A particle in a floor plan of 15 rectangles

· · A B C D
· E F G H ·
I J K L · ·
M N O · · ·

The columns are 3, 2, 2, 1, 4 and 2 wide, and the rows, from the top, 2, 4, 2 and 3 high. Bound the lowest eigenvalue λ of the continuum −∇² in the lettered region, with ψ = 0 on its walls. Is the five-point finite-difference eigenvalue a bound here?

Bounds are rounded outwards (lower ones down, upper ones up). Gaps and percentages come from the printed bounds.

Enlarging the region lowers λ, so the enclosing 14×11 box gives λ ≥ π²(1/196 + 1/121) ≥ 0.1319. Rounding it into a disc of the same area 91 also lowers it (Faber–Krahn), so λ ≥ 2.4048²π/91 ≥ 0.1996. Along a wall-to-wall chord of length ℓ, the kinetic energy is at least π²/ℓ² per unit probability. Summed over the axis-parallel chords through a point, 1/ℓ² is 1/121 + 1/81 = 202/9801 in A and F; 1/121 + 1/64 = 185/7744 in K; 1/81 + 1/81 = 2/81 in E; 1/81 + 1/64 = 145/5184 in B, G and J; 1/121 + 1/49 = 170/5929 in O; 1/64 + 1/64 = 1/32 in L; and no less in C, D, H, I, M and N. So λ ≥ 202π²/9801 ≥ 0.2034.

The inscribed 7×6 rectangle ABCFGH gives λ ≤ 85π²/1764 ≤ 0.4756. A better trial state mixes the normalized ground states of four rectangles, each extended by zero: u₁ on ABCFGH (7×6, level 0.4756), u₂ on IJKMNO (7×5, level 0.5963), u₃ on EFGJKL (5×6, level 0.6690) and u₄ on EFJKNO (4×9, level 0.7387). Where they overlap, (∫uᵢuⱼ, ∫∇uᵢ·∇uⱼ) is (0.197, −0.0429) for u₁u₃; (0.0573, −0.0585) for u₁u₄; (0.0852, −0.0828) for u₂u₃; (0.470, 0.153) for u₂u₄; (0.753, 0.390) for u₃u₄. These are rounded to the safe side, and ψ = 10u₁ + 3u₂ + 6u₃ + u₄ has ∫ψ² ≥ 185.7092 and ∫|∇ψ|² ≤ 74.0486, so λ ≤ 0.3988.

Hersch's method gives each shared edge its own number p, and adds p∫ψ² over that edge to the energy on one side and −p∫ψ² on the other, which changes nothing in total. Each rectangle then separates into intervals with these Robin coefficients at their ends (∞ at walls), and λ is at least the lowest rectangle's level. The table gives each interval's two coefficients and its ground state, with rounded constants and coordinates measured within the rectangle, and adds up the exact levels, each rounded down.

rectangle | x ends: ground state | y ends: ground state | level ≥
A | (∞, −0.12): sin(0.701x) | (−0.61, ∞): sinh(0.415(2−y)) | 0.490 − 0.173 = 0.317
B | (0.12, 0.06): cos(0.420x − 0.28) | (−0.4, ∞): sin(0.380(2−y)) | 0.176 + 0.144 = 0.320
C | (−0.06, 1.47): sin(0.293(4−x) + 0.20) | (−0.33, ∞): sin(0.488(2−y)) | 0.085 + 0.238 = 0.323
D | (−1.47, ∞): sinh(1.46(2−x)) | (∞, ∞): sin(πy/2) | −2.137 + 2.467 = 0.330
E | (∞, −0.35): sin(0.460x) | (−0.09, ∞): sin(0.325(4−y)) | 0.211 + 0.105 = 0.316
F | (0.35, 0.06): cos(0.419x − 0.70) | (0.19, 0.61): sin(0.373(4−y) + 0.55) | 0.175 + 0.139 = 0.314
G | (−0.06, 0.2): cos(0.350x + 0.17) | (0.72, 0.4): sin(0.440y + 0.55) | 0.122 + 0.193 = 0.315
H | (−0.2, ∞): sin(0.190(4−x)) | (∞, 0.33): sin(0.532y) | 0.036 + 0.282 = 0.318
I | (∞, −0.62): sinh(0.584x) | (0.05, ∞): sin(0.816(2−y)) | −0.341 + 0.665 = 0.324
J | (0.62, −0.04): cos(0.434x − 0.96) | (0.18, 0.09): cos(0.357y − 0.47) | 0.188 + 0.127 = 0.315
K | (0.04, 0.76): cos(0.522x − 0.076) | (0.47, −0.19): sin(0.207y + 0.41) | 0.272 + 0.042 = 0.314
L | (−0.76, ∞): sin(0.828(1−x)) | (∞, −0.72): sinh(0.600y) | 0.686 − 0.361 = 0.325
M | (∞, −0.25): sin(0.282x) | (∞, −0.05): sin(0.490y) | 0.079 + 0.239 = 0.318
N | (0.25, 0.14): cos(0.425x − 0.53) | (∞, −0.18): sin(0.374y) | 0.180 + 0.139 = 0.319
O | (−0.14, ∞): sin(0.685(2−x)) | (∞, −0.47): sinh(0.385y) | 0.468 − 0.149 = 0.319

Hence λ ≥ 0.314, set by F and K. Subdividing tightens this. Each row below uses the optimal p on its grid for the lower bound, and Rayleigh–Ritz with piecewise biquadratic functions for the upper one. Graded parts grow as 1:3:5:… from both ends.

parts per side | numbers p | functions | lower | upper | gap/upper | time
1 | 20 | 41 | 0.317 | 0.364 | 13% | 6 ms
2 equal | 100 | 201 | 0.337 | 0.360 | 6.4% | 20 ms
4 equal | 440 | 881 | 0.347 | 0.358 | 3.1% | 40 ms
8 equal | 1840 | 3681 | 0.3527 | 0.3571 | 1.2% | 0.1 s
8 graded | 1840 | 3681 | 0.3542 | 0.3567 | 0.70% | 0.1 s
16 graded | 7520 | 15041 | 0.35590 | 0.35659 | 0.19% | 1.0 s

The certificate's 0.314 closes 72% of the gap between the chords' 0.2034 and the upper bound 0.35659.

On a box, the five-point Laplacian always underestimates λ. On this region it gives, in floating point:

spacing | inner points | eigenvalue | verdict
1/2 | 315 | 0.36350 | too high
1/3 | 745 | 0.36080 | too high
1/4 | 1357 | 0.35952 | too high
1/6 | 3127 | 0.35834 | too high
1/8 | 5625 | 0.35779 | too high
1/12 | 12805 | 0.35730 | too high

So it is not a lower bound here.